Entropy of a four-state model with exclusions up to second neighbours on the square lattice

Each site of the infinite square lattice is in one of the states a, b, c, d. Nearest neighbours may not form the pairs bd, cc or cd, and diagonal neighbours must form one of the pairs aa, ab, bc, cd, in either order. All allowed configurations have weight 1. Bound κ = lim Z^(1/N), where Z sums these weights on a rectangle of N sites with free boundaries. The entropy per site is ln κ.

Bounds are rounded outwards (lower ones down, upper ones up). Gaps and percentages come from the printed numbers.

Let λₙ and μₙ be the growth factors of Z per row on an open strip and on a cylinder, with rows of n sites. Building Z column by column instead uses a matrix S that is symmetric, because the weights are mirror symmetric. Rayleigh's principle for S, with half of a strip as trial vector, gives κ^(n−m) ≥ λₙ/λₘ for odd m < n, and tr Sⁿ gives κⁿ ≤ μₙ for even n (Calkin–Wilf).

Each growth factor is the top eigenvalue of a transfer matrix T. Rows equivalent under spatial symmetry form one class, as do those joined by a slash, which continue alike. Entry (i, j) sums the weights of all rows of class j that can follow one of class i. Rows that are forbidden, or that nothing can follow, are left out.

Strip of 1, on a, b, c, d: T = [1 1 1 1; 1 1 1 0; 1 1 0 0; 1 0 0 1] has the characteristic factor x⁴ − 3x³ − x² + 3x + 1, so λ₁ ≈ 2.9563.
Strip of 2, on aa, ab, ac, ad, bb, bc: T = [1 2 0 0 1 0; 1 1 1 0 0 1; 0 1 0 1 1 0; 0 0 1 0 0 0; 1 0 2 0 0 0; 0 1 0 0 0 0] maps (33, 26, 16, 5, 20, 8) to (105, 83, 51, 16, 65, 26), so 105/33 ≤ λ₂ ≤ 26/8. Numerically, λ₂ ≈ 3.1973. Closing it changes nothing, so μ₂ = λ₂.
Strip of 3, on aaa, aab, aac, aba, abb, abc, aca, acb, ada, bab, bad, bbb, bcb, cac, cbc, dad: T = [1 2 0 1 2 0 0 0 0 1 0 1 0 0 0 0; 1 2 0 0 0 0 0 0 0 1 0 0 0 0 0 0; 0 0 0 1 2 0 0 0 0 0 0 1 0 0 0 0; 1 0 2 1 0 2 0 0 0 0 0 0 0 1 1 0; 1 0 2 0 0 0 0 0 0 0 0 0 0 1 0 0; 0 0 0 1 0 1 0 0 0 0 0 0 0 0 0 0; 0 0 0 0 0 0 0 0 0 1 2 1 0 0 0 1; 0 0 0 0 0 0 0 0 0 1 1 0 0 0 0 0; 0 0 0 0 0 0 0 0 0 0 0 0 0 1 0 0; 1 2 0 0 0 0 1 2 0 1 0 0 1 0 0 0; 0 0 0 0 0 0 1 1 0 0 0 0 0 0 0 0; 1 0 2 0 0 0 1 0 0 0 0 0 0 1 0 0; 0 0 0 0 0 0 0 0 0 1 0 0 0 0 0 0; 0 0 0 1 2 0 0 0 1 0 0 1 0 0 0 0; 0 0 0 1 0 0 0 0 0 0 0 0 0 0 0 0; 0 0 0 0 0 0 1 0 0 0 0 0 0 0 0 0] maps (269, 155, 114, 186, 123, 47, 80, 44, 24, 196, 25, 139, 39, 119, 37, 16) to (1346, 775, 571, 933, 616, 233, 401, 221, 119, 982, 124, 696, 196, 595, 186, 80), so 233/47 ≤ λ₃ ≤ 186/37. Numerically, λ₃ ≈ 5.0060.
Cylinder of 3, on aaa, aab, aac, abb, bbb: T = [1 3 0 3 1; 1 1 0 0 0; 0 0 0 1 1; 1 0 1 0 0; 1 0 3 0 0] maps (50, 19, 11, 17, 23) to (181, 69, 40, 61, 83), so 61/17 ≤ μ₃ ≤ 40/11. Numerically, μ₃ ≈ 3.6172.
Cylinder of 4, on aaaa, aaab, aaac, aabb, aabc/bcbc, abab, abad, abbb, abcb, acac, acbc, adad, bbbb: T = [1 4 0 4 0 2 0 4 0 0 0 0 1; 1 2 0 0 0 1 0 0 0 0 0 0 0; 0 0 0 0 0 1 0 2 0 0 0 0 1; 1 0 0 0 0 0 0 0 0 0 0 0 0; 0 0 0 0 0 1 0 0 0 0 0 0 0; 1 2 2 0 5 1 0 0 2 1 2 0 0; 0 0 0 0 0 0 0 0 0 1 1 0 0; 1 0 2 0 0 0 0 0 0 1 0 0 0; 0 0 0 0 0 1 0 0 1 0 0 0 0; 0 0 0 0 0 1 2 2 0 0 0 1 1; 0 0 0 0 0 1 1 0 0 0 0 0 0; 0 0 0 0 0 0 0 0 0 1 0 0 0; 1 0 4 0 0 0 0 0 0 2 0 0 0] maps (201, 80, 56, 32, 23, 143, 14, 60, 27, 62, 25, 10, 87) to (1262, 504, 350, 201, 143, 897, 87, 375, 170, 388, 157, 62, 549), so 62/10 ≤ μ₄ ≤ 549/87. Numerically, μ₄ ≈ 6.2744.

Each eigenvalue lies between a Rayleigh quotient and the largest ratio (Tv)ᵢ/vᵢ of a positive vector (Collatz–Wielandt), and what follows uses those enclosures unrounded, or the exact values. The table takes the best m, and gives the least gap so far in ln κ over the entropy, Δ ≈ 0.43 per site.
n | m | κ ≥ | κ ≤ | gap/Δ | time
2 | 1 | 1.0815 | 1.7881 | 117% | <0.01 s
3 | 1 | 1.3012 | – | 74% | <0.01 s
4 | 3 | 1.5096 | 1.5827 | 11% | <0.01 s
5 | 3 | 1.5234 | – | 8.9% | <0.01 s
6 | 5 | 1.5286 | 1.5496 | 3.2% | 0.03 s
7 | 5 | 1.5311 | – | 2.8% | 0.03 s
8 | 7 | 1.5319 | 1.5402 | 1.3% | 1 s
9 | 7 | 1.5325 | – | 1.2% | 1 s

Parity matters here: λ₃/λ₂ = 1.566 exceeds κ.

Altogether 1.5325 ≤ κ ≤ 1.5402, so 0.4269 ≤ ln κ ≤ 0.4320. Averaging each interaction independently, like Pauling, gives κ ≈ 4 × (11/16)² × 49/256 = 0.36188, whose logarithm lies 336% of Δ below the lower bound.